Anisotropic Rabi model with a Stark term and a Kerr term: which of two sectors lies lower

A doublet (σz = ±1, σ₊ = σ₋† = |↑⟩⟨↓|) couples to an untruncated oscillator a. In units of a's quantum,
H = a†a + 0.25σz + 0.25σz a†a + 0.05a†²a² + 0.6(aσ₊ + a†σ₋) + (a†σ₊ + aσ₋).
E₁ is the lowest energy among the states that H connects to |0,↓⟩ (no quanta), and E₂ the same for |0,↑⟩. Enclose E₂ − E₁.

Bounds are rounded outwards (lower ones down, upper ones up), and pivots are rounded down. Gaps come from the printed numbers.

First sector. aσ₊ annihilates |0,↓⟩, and a†σ₊ and a†σ₋ alternately generate |0,↓⟩, |1,↑⟩, |2,↓⟩, |3,↑⟩, |4,↓⟩, …. In this chain d(n) = ⟨n|H|n⟩ and β(n) = ⟨n−1|H|n⟩², counting sites from 0.
|2j,↓⟩: d(2j) = 2j − 0.25 − 0.25(2j) + 0.05(2j)(2j−1) = 0.2j² + 1.4j − 0.25, β(2j) = 0.36(2j).
|2j+1,↑⟩: d(2j+1) = (2j+1) + 0.25 + 0.25(2j+1) + 0.05(2j+1)(2j) = 0.2j² + 2.6j + 1.5, β(2j+1) = 2j+1.
Thus d = −0.25, 1.5, 1.35, 4.3, 3.35, 7.5, 5.75, 11.1, … and β = 0, 1, 0.72, 3, 1.44, 5, 2.16, 7, ….

Second sector. aσ₋ annihilates |0,↑⟩, and a†σ₋ and a†σ₊ alternately generate |0,↑⟩, |1,↓⟩, |2,↑⟩, |3,↓⟩, |4,↑⟩, ….
|2j,↑⟩: d(2j) = 2j + 0.25 + 0.25(2j) + 0.05(2j)(2j−1) = 0.2j² + 2.4j + 0.25, β(2j) = 2j.
|2j+1,↓⟩: d(2j+1) = (2j+1) − 0.25 − 0.25(2j+1) + 0.05(2j+1)(2j) = 0.2j² + 1.6j + 0.5, β(2j+1) = 0.36(2j+1).
Thus d = 0.25, 0.5, 2.85, 2.3, 5.85, 4.5, 9.25, 7.1, … and β = 0, 0.36, 2, 1.08, 4, 1.8, 6, 2.52, ….

In the first sector, ψ = (20, −11, 6, −2) has Σψ² = 561 and Σdψ² = −100 + 181.5 + 48.6 + 17.2 = 147.3, and the links subtract 2(220√1 + 66√0.72 + 12√3) ≥ 593.57, so ⟨H⟩ ≤ (147.3 − 593.57)/561 ≤ −0.795. For any weight q > 0, a link can lower the energy by at most qψ(n)² + (β/q)ψ(n−1)², by a completed square. So H ≥ diag R, with R(n) = d(n) − q(n) − β(n+1)/q(n+1) and q(0) = 0. In the second sector, q(2j) = 1.25(2j) and q(2j+1) = 0.64(2j+1) give
R(2j) = 0.2j² + 2.4j + 0.25 − 1.25(2j) − 0.5625 = 0.2j² − 0.1j − 0.3125,
R(2j+1) = 0.2j² + 1.6j + 0.5 − 0.64(2j+1) − 0.8 = 0.2j² + 0.32j − 0.94.
Beyond site 4, R(n) ≥ R(5) = 0.5 ≥ x = −0.6, so there the pivots of H − x, eliminated inwards by p(n) = d(n) − x − β(n+1)/p(n+1), are at least q(n). From q(5) = 3.2, rounding down:
p(4): 6.45 − 1.8/3.2 → 5.887
p(3): 2.9 − 4/5.887 → 2.22
p(2): 3.45 − 1.08/2.22 → 2.963
p(1): 1.1 − 2/2.963 → 0.425
p(0): 0.85 − 0.36/0.425 → 0.002
All are positive, so E₂ ≥ −0.6 > −0.795 ≥ E₁.

Conversely, for E₂, ψ = (35, −50, 24, −11, 3) has Σψ² = 4431 and Σdψ² = 306.25 + 1250 + 1641.6 + 278.3 + 52.65 = 3528.8, and the links subtract 2(1750√0.36 + 1200√2 + 264√1.08 + 33√4) ≥ 6174.8, so ⟨H⟩ ≤ (3528.8 − 6174.8)/4431 ≤ −0.597. For E₁, q(2j) = 0.8(2j) and q(2j+1) = 1.25(2j+1) give
R(2j) = 0.2j² + 1.4j − 0.25 − 0.8(2j) − 0.8 = 0.2j² − 0.2j − 1.05,
R(2j+1) = 0.2j² + 2.6j + 1.5 − 1.25(2j+1) − 0.45 = 0.2j² + 0.1j − 0.2.
Beyond site 3, R(n) ≥ R(4) = −0.65 ≥ x = −0.801, and from q(4) = 3.2:
p(3): 5.101 − 1.44/3.2 → 4.651
p(2): 2.151 − 3/4.651 → 1.505
p(1): 2.301 − 0.72/1.505 → 1.822
p(0): 0.551 − 1/1.822 → 0.002
Hence 0.195 ≤ E₂ − E₁ ≤ −0.597 + 0.801 = 0.204.

With more digits, and the two gaps' sum relative to the splitting of about 0.200:
last site kept | E₁ | E₂ | both gaps/splitting | decided | time
1 | [−1.05, −0.70] | [−0.69, −0.23] | 4.1 | yes | 7 ms
2 | [−0.812, −0.768] | [−0.610, −0.543] | 0.56 | yes | 7 ms
3 | [−0.7993, −0.7955] | [−0.603, −0.584] | 0.11 | yes | 8 ms
4 | [−0.79910, −0.79833] | [−0.5991, −0.5974] | 0.012 | yes | 8 ms
6 | [−0.7989012, −0.7988972] | [−0.598594, −0.598583] | 7.5e-5 | yes | 8 ms
So 0.200303 ≤ E₂ − E₁ ≤ 0.200319 from the last row, against 0.5 without the coupling. The last row's upper states have ⟨a†a⟩ ≈ 0.381 and ⟨σz⟩ ≈ −0.554, against ⟨a†a⟩ ≈ 0.912 and ⟨σz⟩ ≈ −0.178 (uncertified).

With the couplings scaled by λ:
λ | E₂ − E₁
0.25 | [0.455, 0.456]
0.5 | [0.372, 0.373]
0.75 | [0.284, 0.285]
1 | [0.200, 0.201]
1.25 | [0.127, 0.128]
1.5 | [0.0721, 0.0722]
2 | [0.0157, 0.0158]